Binary alloy on the double hcp lattice, with V₁, V₁′, V₁″, W and ε_B

The infinite double hcp lattice has sites (0,0,0), (0,0,2) of type A and (0,1,−1), (1,0,1) of type B, repeated with periods (1,1,0), (−1,2,0) and (0,0,4), with metric R² = x² + xy + y² + 2z². Each site has an occupation n = 0 or 1, and H = Σ V nᵢnⱼ + Σ W nᵢnⱼnₖ, counting each pair once, with couplings labelled by symmetry class. A solute atom also costs ε_B on type B. A solute atom has n = 1, and a host atom n = 0. W acts on every image of the equilateral triangle (0,0,0), (0,−1,1), (1,0,1) (3 per site).

class | R² | example | pairs per site
1 | 3 | (0,0,0) to (1,0,1), A–B | 3
1′ | 3 | (0,0,0) to (1,1,0), A–A | 3/2
1″ | 3 | (1,0,1) to (0,2,1), B–B | 3/2

Bound the least energy per site E₀ at each concentration θ from 0 to 1, for (V₁, V₁′, V₁″, W, ε_B) = (20, 8, 16, 9, 8) and (4, 2, 4, −2, 3).

With spatial averages θ = ⟨n⟩, P = ⟨nᵢnⱼ⟩ and T = ⟨nᵢnⱼnₖ⟩, the energy per site is E = 3V₁P₁ + (3/2)V₁′P₁′ + (3/2)V₁″P₁″ + 3WT + (1/2)ε_B θ_B. An inequality that holds in every state of a small cluster can be averaged over all the cluster's symmetry images. That makes it a linear constraint on these moments in any configuration, periodic or not. Below, a, b, c, … are the values on a cluster's sites, in order, and brackets give the classes of their pairs. Coexisting domains of two structures attain the chord between their points (θ, E). Kanamori's method proves a chord to be E₀ by writing E minus the chord as a sum of nonnegative terms. Overall θ = (θ_A + θ_B)/2.

For (20, 8, 16, 9, 8), E = 4θ_B + 60P₁ + 12P₁′ + 24P₁″ + 27T. A search of periodic cells suggests these structures, with moments (θ_A, θ_B, P₁, P₁′, P₁″, T):
I: the pure host; (0, 0, 0, 0, 0, 0); θ = 0, E = 0
II: solute atoms only where 4x + 3z ≡ 0, 10 mod 12 (12-site cell, space group P6₃22); (1/3, 0, 0, 0, 0, 0); θ = 1/6, E = 0
III: solute atoms only at (0,0,0), (0,2,1), (0,0,2), (2,0,3), with periods (2,2,0), (−2,4,0), (0,0,4) (16-site cell, space group P6₃/mmc); (1/4, 1/4, 0, 0, 0, 0); θ = 1/4, E = 1
IV: solute atoms only where 2x + 2y + 5z ≡ 0, 1, 2 mod 10 (20-site cell, space group Cmcm); (2/5, 1/5, 0, 2/15, 0, 0); θ = 3/10, E = 12/5
V: solute atoms on type A and host atoms on type B; (1, 0, 0, 1, 0, 0); θ = 1/2, E = 12
VI: host atoms only where 2x + 3z ≡ 1, 3 mod 6 (12-site cell, space group Cmcm); (1, 1/3, 1/3, 1, 0, 0); θ = 2/3, E = 100/3
VII: host atoms only where 2y + 3z ≡ 1 mod 6 (12-site cell, space group Cmcm); (1, 2/3, 2/3, 1, 1/3, 1/3); θ = 5/6, E = 215/3
VIII: the pure solute; (1, 1, 1, 1, 1, 1); θ = 1, E = 127

Chord I–II is exact, as E = 4θ_B + 60P₁ + 12P₁′ + 24P₁″ + 27T ≥ 0.
On the regular tetrahedron a (2,−1,0), b (0,0,0), c (1,1,0), d (1,0,1) [types AAAB; ad, bd, cd in class 1; ab, ac, bc in 1′], the integer N = a+b+c+d has ⟨N⟩ = 3θ_A + θ_B and ⟨N²⟩ = 3θ_A + θ_B + 6P₁ + 6P₁′, so (N−1)(N−2) ≥ 0 gives L₁ = 1 − 3θ_A − θ_B + 3P₁ + 3P₁′ ≥ 0.
Chord II–III is exact, as E − (12θ − 2) = 2L₁ + 54P₁ + 6P₁′ + 24P₁″ + 27T ≥ 0.
On the regular tetrahedron a (0,0,0), b (0,−1,1), c (1,0,1), d (−1,1,1) [types ABBB; ab, ac, ad in 1; bc, bd, cd in 1″], N = a+b+c+d has ⟨N⟩ = θ_A + 3θ_B and ⟨N²⟩ = θ_A + 3θ_B + 6P₁ + 6P₁″, so (N−1)(N−2) ≥ 0 gives L₂ = 1 − θ_A − 3θ_B + 3P₁ + 3P₁″ ≥ 0.
Chord III–IV is exact, as E − (28θ − 6) = 4L₁ + 2L₂ + 42P₁ + 18P₁″ + 27T ≥ 0.
On a (0,1,−1), b (0,0,0), c (1,1,0), d (−1,2,0), e (1,0,1), f (−1,1,1), g (0,2,1) [types BAAABBB], add these lines, whose means follow the arrows:
  −2(b + c + d) → −6θ_A
  −(e + f + g) − 2a → −5θ_B
  2(ab + ac + ad) + be + bf + ce + cg + df + dg → 12P₁
  bc + bd + cd → 3P₁′
  ef + eg + fg → 3P₁″
  −2(bef + ceg + dfg) → −6T
Over 2⁷ states the least sum is −3, so L₃ = 3 − 6θ_A − 5θ_B + 12P₁ + 3P₁′ + 3P₁″ − 6T ≥ 0.
Chord IV–V is exact, as E − (48θ − 12) = 4L₃ + 12P₁ + 12P₁″ + 51T ≥ 0.
On (0,0,0), (1,1,0) [types AA; in class 1′], L₄ = ⟨(1−a)(1−b)⟩ = 1 − 2θ_A + P₁′ ≥ 0.
On (0,0,0), (1,0,1) [types AB; in class 1], L₅ = ⟨(1−a)(1−b)⟩ = 1 − θ_A − θ_B + P₁ ≥ 0.
On (0,0,0), (0,−1,1), (1,0,1) [types ABB; ab, ac in 1; bc in 1″], (a+b+c−1)(a+b+c−2) ≥ 0 gives L₆ = 1 − θ_A − 2θ_B + 2P₁ + P₁″ ≥ 0.
Chord V–VI is exact, as E − (128θ − 52) = 4L₂ + 12L₄ + 24L₅ + 12L₆ + 27T ≥ 0.
On (1,0,1), (2,1,1), (0,2,1) [types BBB; all pairs in class 1″], (a+b+c−1)(a+b+c−2) ≥ 0 gives L₇ = 1 − 3θ_B + 3P₁″ ≥ 0.
On (0,0,0), (0,−1,1), (1,0,1) [types ABB; ab, ac in 1; bc in 1″; abc in T], ⟨b(1−a)(1−c) + c(1−a)(1−b)⟩ = 2θ_B − 2P₁ − 2P₁″ + 2T, so L₈ = θ_B − P₁ − P₁″ + T ≥ 0.
Chord VI–VII is exact, as E − (230θ − 120) = 12L₄ + 87L₅ + 17L₇ + 27L₈ + 4(1 − θ_A) ≥ 0.
On (1,0,1), (0,2,1) [types BB; in class 1″], L₉ = ⟨(1−a)(1−b)⟩ = 1 − 2θ_B + P₁″ ≥ 0.
Chord VII–VIII is exact, as E − (332θ − 205) = 12L₄ + 87L₅ + 27L₈ + 51L₉ + 55(1 − θ_A) ≥ 0.

The formation energies E − 127θ are −127/6 (II), −123/4 (III), −357/10 (IV), −103/2 (V), −154/3 (VI) and −205/6 (VII). A linear program at fixed θ also bounds E₀, starting from the range that the one-site moments leave each term alone (Fréchet's inequalities). The table gives its bound at the θ of II, III, IV, V, VI and VII as larger clusters are admitted, and the worst gap there, relative to the 20 by which VI beats a random arrangement with the same θ, which has E = 160/3.

θ | 1/6 | 1/4 | 3/10 | 1/2 | 2/3 | 5/6 | gap
each term alone (Fréchet) | 0 | 0 | 2/5 | 2 | 30 | 215/3 | 50%
plus L on ≤ 3 sites | 0 | 0 | 2/5 | 12 | 100/3 | 215/3 | 10%
plus L on ≤ 4 sites | 0 | 1 | 12/5 | 12 | 100/3 | 215/3 | 0
plus L on ≤ 7 sites | 0 | 1 | 12/5 | 12 | 100/3 | 215/3 | 0

For (4, 2, 4, −2, 3), E = (3/2)θ_B + 12P₁ + 3P₁′ + 6P₁″ − 6T. The candidates are:
I: θ = 0, E = 0
II: θ = 1/6, E = 0
III: θ = 1/4, E = 3/8
IV: θ = 3/10, E = 7/10
IX: solute atoms only where 4x + 3z ≡ 0, 2, 4, 10 mod 12 (12-site cell, space group P6₃22); (2/3, 0, 0, 1/3, 0, 0); θ = 1/3, E = 1
V: θ = 1/2, E = 3
VIII: θ = 1, E = 33/2

On (0,0,0), (0,−1,1), (1,0,1) [types ABB; ab, ac in class 1; abc in T], ⟨ab(1−c) + ac(1−b)⟩ = 2P₁ − 2T, so L₁₀ = P₁ − T ≥ 0.
Chord I–II is exact, as E = 6L₁₀ + (3/2)θ_B + 6P₁ + 3P₁′ + 6P₁″ ≥ 0.
Chord II–III is exact, as E − ((9/2)θ − 3/4) = (3/4)L₁ + 6L₁₀ + (15/4)P₁ + (3/4)P₁′ + 6P₁″ ≥ 0.
Chord III–IV is exact, as E − ((13/2)θ − 5/4) = L₁ + (1/4)L₂ + 6L₁₀ + (9/4)P₁ + (21/4)P₁″ ≥ 0.
Chord IV–IX is exact, as E − (9θ − 2) = (1/2)L₁ + (1/2)L₃ + 3L₁₀ + (3/2)P₁ + (9/2)P₁″ ≥ 0.
Chord IX–V is exact, as E − (12θ − 3) = (9/10)L₃ + (3/10)L₄ + (3/5)L₁₀ + (3/5)P₁ + (33/10)P₁″ ≥ 0.
On the sites of L₈, L₁₁ = ⟨(1−a)(1−b)(1−c)⟩ = 1 − θ_A − 2θ_B + 2P₁ + P₁″ − T ≥ 0.
Chord V–VIII is exact, as E − (27θ − 21/2) = 3L₄ + 6L₁₁ + (3/2)(1 − θ_A) ≥ 0.
The formation energies E − (33/2)θ are −11/4 (II), −15/4 (III), −17/4 (IV), −9/2 (IX) and −21/4 (V).

The searches whose results were kept took 0.8 s.